Adsorbed layer on the checkerboard lattice, with a hard core, V₂, V₂′, V₃ and V₄

The infinite checkerboard lattice consists of the integer points (x, y) with x + y odd, with metric R² = x² + y². Only symmetries that also keep the grid of points with x and y both even count. Each site has an occupation n = 0 or 1, and H = Σ V nᵢnⱼ, counting each pair once, with couplings labelled by symmetry class. No two particles may form a pair of class 1. The particles model adatoms on the bridge sites of an fcc(100) face, ignoring any lower symmetry of the substrate.

class | R² | example | pairs per site
1 | 2 | (1,0) to (0,1) | 2
2 | 4 | (−1,0) to (1,0) | 1
2′ | 4 | (0,1) to (2,1) | 1
3 | 8 | (−1,0) to (1,2) | 2
4 | 10 | (3,0) to (0,1) | 4

Bound the least energy per site E₀ at each coverage θ from 0 to close packing, for (V₂, V₂′, V₃, V₄) = (20, −12, 1, −3), (3, 2, 2, −1), (12, 10, 3, 2), (4, 2, 2, 1) and (5, 3, 3, 1).

With spatial averages θ = ⟨n⟩ and P = ⟨nᵢnⱼ⟩, the energy per site is E = V₂P₂ + V₂′P₂′ + 2V₃P₃ + 4V₄P₄. An inequality that holds in every state of a small cluster can be averaged over all the cluster's symmetry images. That makes it a linear constraint on these moments in any configuration, periodic or not. Below, a, b, c, … are the values on a cluster's sites, in order, and brackets give the classes of their pairs. Coexisting domains of two structures attain the chord between their points (θ, E). Kanamori's method proves a chord to be E₀ by writing E minus the chord as a sum of nonnegative terms.

For (20, −12, 1, −3), E = 20P₂ − 12P₂′ + 2P₃ − 12P₄. A search of periodic cells suggests these structures, with moments (θ, P₂, P₂′, P₃, P₄):
I: the empty lattice; (0, 0, 0, 0, 0); E = 0
II: particles only where y ≡ 1 mod 4 (4-site cell); (1/4, 0, 1/4, 0, 0); E = −3
III: particles only where y ≡ 0 mod 3 (6-site cell); (1/3, 1/6, 1/6, 0, 1/6); E = −2/3
IV: particles only where x ≡ 0 mod 2 (2-site cell); (1/2, 1/2, 1/2, 1/2, 0); E = 5

On the triangle a (1,0), b (−2,1), c (0,1) [ac excluded; bc in class 2′; ab in 4], the integer N = a−b+c has ⟨N⟩ = θ and ⟨N²⟩ = 3θ − 2P₂′ − 2P₄, so N(N−1) ≥ 0 gives L₁ = θ − P₂′ − P₄ ≥ 0.
Chord I–II is exact, as E + 12θ = 12L₁ + 20P₂ + 2P₃ ≥ 0.
On the square a (0,−1), b (−1,0), c (1,0), d (0,1) [ab, ac, bd, cd excluded; ad, bc in 2], N = a+b+c+d has ⟨N⟩ = 4θ and ⟨N²⟩ = 4θ + 4P₂, so (N−1)(N−2) ≥ 0 gives L₂ = 1 − 4θ + 2P₂ ≥ 0.
Chord II–III is exact, as E − (28θ − 10) = 12L₁ + 10L₂ + 2P₃ ≥ 0.
On (−1,0), (1,0), (1,2) [ab in 2; bc in 2′; ac in 3], (a−b+c)(a−b+c−1) ≥ 0 gives L₃ = θ − P₂ − P₂′ + P₃ ≥ 0.
On (1,0), (3,0), (0,1) [ac excluded; ab in 2; bc in 4], (a−b+c)(a−b+c−1) ≥ 0 gives L₄ = θ − P₂ − P₄ ≥ 0.
Chord III–IV is exact, as E − (34θ − 12) = 10L₁ + 12L₂ + 2L₃ + 2L₄ ≥ 0.
Also 1/2 − θ = (1/2)L₂ + L₄ + P₄, so IV is close-packed.

So at chemical potential μ the ground state has θ = 1/4 for −12 < μ < 28 and θ = 1/3 for 28 < μ < 34. A linear program at fixed θ also bounds E₀, starting from the range that the one-site moment leaves each term alone (Fréchet's inequalities). The table gives its bound at the θ of II, III and IV as larger clusters are admitted, and the worst gap there, relative to |E| = 5 of IV.

θ | 1/4 | 1/3 | 1/2 | gap
each term alone (Fréchet) | −6 | −8 | −12 | 340%
plus L on ≤ 3 sites | −3 | −4 | −6 | 220%
plus L on ≤ 4 sites | −3 | −2/3 | 5 | 0

For (3, 2, 2, −1), E = 3P₂ + 2P₂′ + 4P₃ − 4P₄. The candidates are:
I: θ = 0, E = 0
V: particles only where 2x − y ≡ 0 mod 5 (10-site √5×√5 cell); (1/5, 0, 0, 0, 1/10); E = −2/5
VI: particles only at (3,0), (−2,1), (0,1), (3,2), with periods (4,4), (4,−4) (16-site 2√2×2√2 cell); (1/4, 0, 1/8, 0, 1/8); E = −1/4
III: θ = 1/3, E = 1/6
IV: θ = 1/2, E = 9/2

On (0,−1), (3,0), (1,2) [bc in 3; ab, ac in 4], (b+c−a)(b+c−a−1) ≥ 0 gives L₅ = θ + P₃ − 2P₄ ≥ 0.
Chord I–V is exact, as E + 2θ = 2L₅ + 3P₂ + 2P₂′ + 2P₃ ≥ 0.
On the centred square a (0,−1), b (2,−1), c (1,0), d (0,1), e (2,1) [ac, bc, cd, ce excluded; ad, be in 2; ab, de in 2′; ae, bd in 3], N = a+b+c+d+e has ⟨N⟩ = 5θ and ⟨N²⟩ = 5θ + 4P₂ + 4P₂′ + 4P₃, so (N−1)(N−2) ≥ 0 gives L₆ = 1 − 5θ + 2P₂ + 2P₂′ + 2P₃ ≥ 0.
Chord V–VI is exact, as E − (3θ − 1) = 2L₅ + L₆ + P₂ ≥ 0.
Chord VI–III is exact, as E − (5θ − 3/2) = (1/2)L₂ + 2L₅ + L₆ ≥ 0.
On the square a (1,0), b (0,1), c (2,1), d (1,2) [ab, ac, bd, cd excluded; ad, bc in 2′], N = a+b+c+d has ⟨N⟩ = 4θ and ⟨N²⟩ = 4θ + 4P₂′, so (N−1)(N−2) ≥ 0 gives L₇ = 1 − 4θ + 2P₂′ ≥ 0.
Chord III–IV is exact, as E − (26θ − 17/2) = (11/2)L₂ + 4L₃ + 4L₄ + 3L₇ ≥ 0.
So θ = 1/5 for −2 < μ < 3, θ = 1/4 for 3 < μ < 5 and θ = 1/3 for 5 < μ < 26. At θ = 1/2 the linear program's bound, with Fréchet's inequalities always kept, drops from 9/2 to 15/8 without L₂, 5/2 without L₃ and 9/4 without L₇. No other single L matters there.

For (12, 10, 3, 2), E = 12P₂ + 10P₂′ + 6P₃ + 8P₄. The candidates are:
I: θ = 0, E = 0
VII: particles only at (0,1), with periods (4,0), (0,4) (8-site 2×2 cell); (1/8, 0, 0, 0, 0); E = 0
VIII: particles only where 3x + y ≡ 1 mod 12 (12-site cell); (1/6, 0, 0, 0, 1/24); E = 1/3
IX: particles only at (1,0), with periods (2,2), (2,−2) (4-site √2×√2 cell); (1/4, 0, 0, 1/4, 0); E = 3/2
III: θ = 1/3, E = 5
X: particles only at (0,1), (0,3), (2,3), with periods (4,0), (0,4) (8-site 2×2 cell); (3/8, 1/4, 1/4, 1/4, 0); E = 7
IV: θ = 1/2, E = 14

Chord I–VII is exact, as E = 12P₂ + 10P₂′ + 6P₃ + 8P₄ ≥ 0.
On a (0,−1), b (2,−1), c (−1,0), d (1,0), e (3,0), f (0,1), g (2,1), k (−1,2), l (1,2), m (0,3), add these lines, whose means follow the arrows:
  −(a + b + c + d + f + g + k + l) → −8θ
  af + bg + cd + de + fm + kl → 6P₂
  ab + ck + dl + fg → 4P₂′
  ag + bf + cl + dk → 4P₃
  ae + ak + al + bc + bl + cg + cm + gk → 8P₄
  bk − em → 0, in a further class 6, with R² = 18
Over 103 allowed states the least sum is −1, so L₈ = 1 − 8θ + 6P₂ + 4P₂′ + 4P₃ + 8P₄ ≥ 0.
Chord VII–VIII is exact, as E − (8θ − 1) = L₈ + 6P₂ + 6P₂′ + 2P₃ ≥ 0.
On a (0,−1), b (2,−1), c (−1,0), d (1,0), e (0,1), f (2,1), g (1,2) [ac, ad, bd, ce, de, df, eg, fg excluded; ae, bf, cd in 2; ab, dg, ef in 2′; af, be, cg in 3; ag, bc, bg, cf in 4], N = a+b+c+d+e+f+g has ⟨N⟩ = 7θ and ⟨N²⟩ = 7θ + 6P₂ + 6P₂′ + 6P₃ + 8P₄, so (N−1)(N−2) ≥ 0 gives L₉ = 1 − 7θ + 3P₂ + 3P₂′ + 3P₃ + 4P₄ ≥ 0.
Chord VIII–IX is exact, as E − (14θ − 2) = 2L₉ + 6P₂ + 4P₂′ ≥ 0.
On the sites of L₉, N = a+b+c+2d+e+f+g has ⟨N⟩ = 8θ and ⟨N²⟩ = 10θ + 8P₂ + 8P₂′ + 6P₃ + 8P₄, so (N−2)(N−3) ≥ 0 gives L₁₀ = 3 − 15θ + 4P₂ + 4P₂′ + 3P₃ + 4P₄ ≥ 0.
Chord IX–III is exact, as E − (42θ − 9) = 2L₂ + L₇ + 2L₁₀ ≥ 0.
On the sites of L₉, N = a+b+c+d+e+f+g has ⟨N⟩ = 7θ and ⟨N²⟩ = 7θ + 6P₂ + 6P₂′ + 6P₃ + 8P₄, so (N−2)(N−3) ≥ 0 gives L₁₁ = 3 − 14θ + 3P₂ + 3P₂′ + 3P₃ + 4P₄ ≥ 0.
Chord III–X is exact, as E − (48θ − 11) = 3L₂ + 2L₇ + 2L₁₁ ≥ 0.
On a (2,−1), b (−1,0), c (0,1), d (1,2) [bc, cd excluded; ac, bd in 3; ab, ad in 4], N = a+b+c+d has ⟨N⟩ = 4θ and ⟨N²⟩ = 4θ + 4P₃ + 4P₄, so (N−1)(N−2) ≥ 0 gives L₁₂ = 1 − 4θ + 2P₃ + 2P₄ ≥ 0.
Chord X–IV is exact, as E − (56θ − 14) = 6L₂ + 5L₇ + 3L₁₂ + 2P₄ ≥ 0.
So θ = 1/8 for 0 < μ < 8, θ = 1/6 for 8 < μ < 14, θ = 1/4 for 14 < μ < 42, θ = 1/3 for 42 < μ < 48 and θ = 3/8 for 48 < μ < 56. At θ = 1/2 the linear program's bound drops from 14 to 12 without L₂ and 37/3 without L₇. No other single L matters there.

For (4, 2, 2, 1), E = 4P₂ + 2P₂′ + 4P₃ + 4P₄. The candidates are:
I: θ = 0, E = 0
VII: θ = 1/8, E = 0
II: θ = 1/4, E = 1/2
III: θ = 1/3, E = 5/3
IV: θ = 1/2, E = 5

Chord I–VII is exact, as E = 4P₂ + 2P₂′ + 4P₃ + 4P₄ ≥ 0.
Chord VII–II is exact, as E − (4θ − 1/2) = (1/2)L₈ + P₂ + 2P₃ ≥ 0.
On a (0,−1), b (−1,0), c (1,0), d (0,1), e (2,1) [ab, ac, bd, cd, ce excluded; ad, bc in 2; de in 2′; ae in 3; be in 4], N = a+b+c+d+e has ⟨N⟩ = 5θ and ⟨N²⟩ = 5θ + 4P₂ + 2P₂′ + 2P₃ + 2P₄, so (N−1)(N−2) ≥ 0 gives L₁₃ = 1 − 5θ + 2P₂ + P₂′ + P₃ + P₄ ≥ 0.
Chord II–III is exact, as E − (14θ − 3) = L₁₂ + 2L₁₃ ≥ 0.
Chord III–IV is exact, as E − (20θ − 5) = 2L₂ + L₇ + 2L₁₂ ≥ 0.
So θ = 1/8 for 0 < μ < 4, θ = 1/4 for 4 < μ < 14 and θ = 1/3 for 14 < μ < 20. At θ = 1/2 the linear program's bound drops from 5 to 13/3 without L₂ and 14/3 without L₇. No other single L matters there.

For (5, 3, 3, 1), E = 5P₂ + 3P₂′ + 6P₃ + 4P₄. The candidates are:
I: θ = 0, E = 0
VII: θ = 1/8, E = 0
VIII: θ = 1/6, E = 1/6
II: θ = 1/4, E = 3/4
III: θ = 1/3, E = 2
IV: θ = 1/2, E = 7

Chord I–VII is exact, as E = 5P₂ + 3P₂′ + 6P₃ + 4P₄ ≥ 0.
Chord VII–VIII is exact, as E − (4θ − 1/2) = (1/2)L₈ + 2P₂ + P₂′ + 4P₃ ≥ 0.
Chord VIII–II is exact, as E − (7θ − 1) = L₉ + 2P₂ + 3P₃ ≥ 0.
On a (2,−1), b (−1,0), c (1,0), d (0,1), e (1,2) [ac, bd, cd, de excluded; bc in 2; ce in 2′; ad, be in 3; ab, ae in 4], N = a+b+c+d+e has ⟨N⟩ = 5θ and ⟨N²⟩ = 5θ + 2P₂ + 2P₂′ + 4P₃ + 4P₄, so (N−1)(N−2) ≥ 0 gives L₁₄ = 1 − 5θ + P₂ + P₂′ + 2P₃ + 2P₄ ≥ 0.
Chord II–III is exact, as E − (15θ − 3) = 2L₁₃ + L₁₄ + 2P₃ ≥ 0.
Chord III–IV is exact, as E − (30θ − 8) = (7/2)L₂ + 2L₃ + (5/2)L₇ + 2L₁₂ ≥ 0.
So θ = 1/8 for 0 < μ < 4, θ = 1/6 for 4 < μ < 7, θ = 1/4 for 7 < μ < 15 and θ = 1/3 for 15 < μ < 30. At θ = 1/2 the linear program's bound drops from 7 to 37/6 without L₂ and 13/2 without L₇. No other single L matters there.

The searches whose results were kept took 0.1 s, with candidate clusters and inequalities already listed.